Partition function of an Ising spin glass on a bipyramid over a 10-gon

Spins σ = ±1 on sites a to l have H = −ΣJσσ′ over 30 bonds.
J = 1: ab, ac, ad, ae, ah, ai, aj, bc, bk, bl, cl, de, dl, ef, fg, fl, gh, hl, ij, il, jk, kl
J = −1: af, ag, ak, cd, el, gl, hi, jl
Bound ln Z at kT = 2.

Bounds are rounded outwards (lower ones down, upper ones up), and the gaps between them come from the printed numbers.

As a trial state, keep only the tree ab, ad, ag, ai, bc, bl, de, fg, hl, ij, kl. Correlations multiply along it, with t = tanh(1/2) = 0.4621, so the other bonds' J⟨σσ⟩ are: ac via b, t²; ae via d, t²; af via g, t²; ah via bl, t³; aj via i, t²; ak via bl, −t³; bk via l, t²; cd via ba, −t³; cl via b, t²; dl via ab, t³; ef via dag, −t⁴; el via dab, −t⁴; fl via gab, −t⁴; gh via abl, −t⁴; gl via ab, t³; hi via lba, −t⁴; il via ab, t³; jk via iabl, t⁵; jl via iab, −t⁴. Gibbs–Bogoliubov adds (6t² + 2t³ − 6t⁴ + t⁵)/T to 12 ln 2 + 11 ln cosh(1/2), so ln Z ≥ 10.252. Retuning the tree's correlations gives 10.600, with bl moving most, to 0.87.

If a random tree contains each bond with probability ρ, then H is the mean of tree models with couplings J/ρ, and convexity bounds ln Z from above. With the three trees
ae, aj, bl, cl, de, fl, gh, gl, hi, ij, jk
af, ai, ak, bc, bk, cd, dl, el, gh, hl, jl
ab, ac, ad, ag, ah, aj, ef, el, fg, il, kl
equally likely, ln Z ≤ 12 ln 2 + 9 ln cosh(3/2) + 2 ln cosh(3/4) ≤ 16.534. Over all 2,620,860 spanning trees, ρ is the effective resistance: about 0.34 on ab, ac, ad, ae, af, ag, ah, ai, aj, ak, bl, cl, dl, el, fl, gl, hl, il, jl, kl; 265/627 on bc, bk, cd, de, ef, fg, gh, hi, ij, jk. The unrounded values give 16.417.

Any n sites can hold Σρ ≤ n − 1, and within that limit the best ρ evens out |J|/ρ. The densest part is the whole graph, with Σ|J| = 30 for eleven tree bonds. So ln Z ≤ 12 ln 2 + 11 ln cosh(15/11) ≤ 16.390, whatever the signs.

Splitting Z by the relative signs of some spins merges them into one, which feels the sum of their fields. Each line bounds one branch's ln Z with its own best ρ, after any constant ΣJσσ′/T among the merged spins.
a = l: field 2b + 2c + 2d − 2g + 2h + 2i; 11 ln 2 + 6 ln cosh(4/3) + 4 ln cosh(3/4) ≤ 12.902
a = −l: field 2e − 2f + 2j − 2k; 11 ln 2 + 4 ln cosh(5/4) + 6 ln cosh(2/3) ≤ 11.413
a = l = h: field 2b + 2c + 2d − g + i; 1 + 10 ln 2 + 3 ln cosh(4/3) + 6 ln cosh(2/3) ≤ 11.2985
a = l = −h: field 2b + 2c + 2d − 3g + 3i; −1 + 10 ln 2 + 2 ln cosh(3/2) + 3 ln cosh(4/3) + 4 ln cosh(3/4) ≤ 10.7976
a = −l = h: field 2e − 2f + g − i + 2j − 2k; 10 ln 2 + 4 ln cosh(5/4) + 2 ln cosh(1) + 3 ln cosh(2/3) ≤ 10.9645
a = −l = −h: field 2e − 2f − g + i + 2j − 2k; 10 ln 2 + 4 ln cosh(5/4) + 2 ln cosh(1) + 3 ln cosh(2/3) ≤ 10.9645
a = l = h = d: field 2b + c + e − g + i; 2 + 9 ln 2 + 2 ln cosh(1) + 6 ln cosh(2/3) ≤ 10.351
a = l = h = −d: field 2b + 3c − e − g + i; 9 ln 2 + 2 ln cosh(3/2) + 6 ln cosh(2/3) ≤ 9.195
a = l = −h = d: field 2b + c + e − 3g + 3i; 9 ln 2 + 2 ln cosh(3/2) + 2 ln cosh(1) + 4 ln cosh(3/4) ≤ 9.850
a = l = −h = −d: field 2b + 3c − e − 3g + 3i; −2 + 9 ln 2 + 4 ln cosh(3/2) + 4 ln cosh(3/4) ≤ 8.694
a = −l = h = d: field −c + 3e − 2f + g − i + 2j − 2k; 9 ln 2 + 2 ln cosh(3/2) + 2 ln cosh(5/4) + 2 ln cosh(1) + 2 ln cosh(3/4) ≤ 10.605
a = −l = h = −d: field c + e − 2f + g − i + 2j − 2k; 9 ln 2 + 2 ln cosh(5/4) + 4 ln cosh(1) + 2 ln cosh(3/4) ≤ 9.762
a = −l = −h = d: field −c + 3e − 2f − g + i + 2j − 2k; 9 ln 2 + 2 ln cosh(3/2) + 2 ln cosh(5/4) + 2 ln cosh(1) + 2 ln cosh(3/4) ≤ 10.605
a = −l = −h = −d: field c + e − 2f − g + i + 2j − 2k; 9 ln 2 + 2 ln cosh(5/4) + 4 ln cosh(1) + 2 ln cosh(3/4) ≤ 9.762
The table sums Z over these branches and those of further splits, giving each its own retuned tree for the lower bound. The spins are picked greedily for the upper bound, in an untimed search. Gaps are relative to ln Z − 12 ln 2, which by enumeration is 2.831.
spins merged | ln Z ≥ | ln Z ≤ | gap | time
al | 10.815 | 13.106 | 81% | 0.09 s
alh | 10.890 | 12.410 | 54% | 0.1 s
alhd | 10.926 | 12.109 | 42% | 0.2 s
alhdf | 11.021 | 11.594 | 20% | 0.4 s
alhdfj | 11.099 | 11.315 | 7.6% | 0.7 s
alhdfjb | 11.149 | 11.150 | 0.035% | 0.1 s

Of 20 rings of 3 bonds, 14 are frustrated; of 65 rings of 4 bonds, 34 are frustrated. Enumeration gives the levels −14 (×20), −10 (×188), −6 (×806), −2 (×1128), … and ln Z = 11.149. Bethe's choice ρ = 1 gives 11.921, which the bounds already show to be too high. At other temperatures, without branching, ln Z is bounded as follows.
T | tree ≥ | exact | reweighted ≤
8 | 8.41 | 8.54 | 8.95
4 | 8.79 | 9.13 | 10.70
1 | 16.57 | 17.17 | 30.75
1/2 | 30.17 | 31.00 | 60.70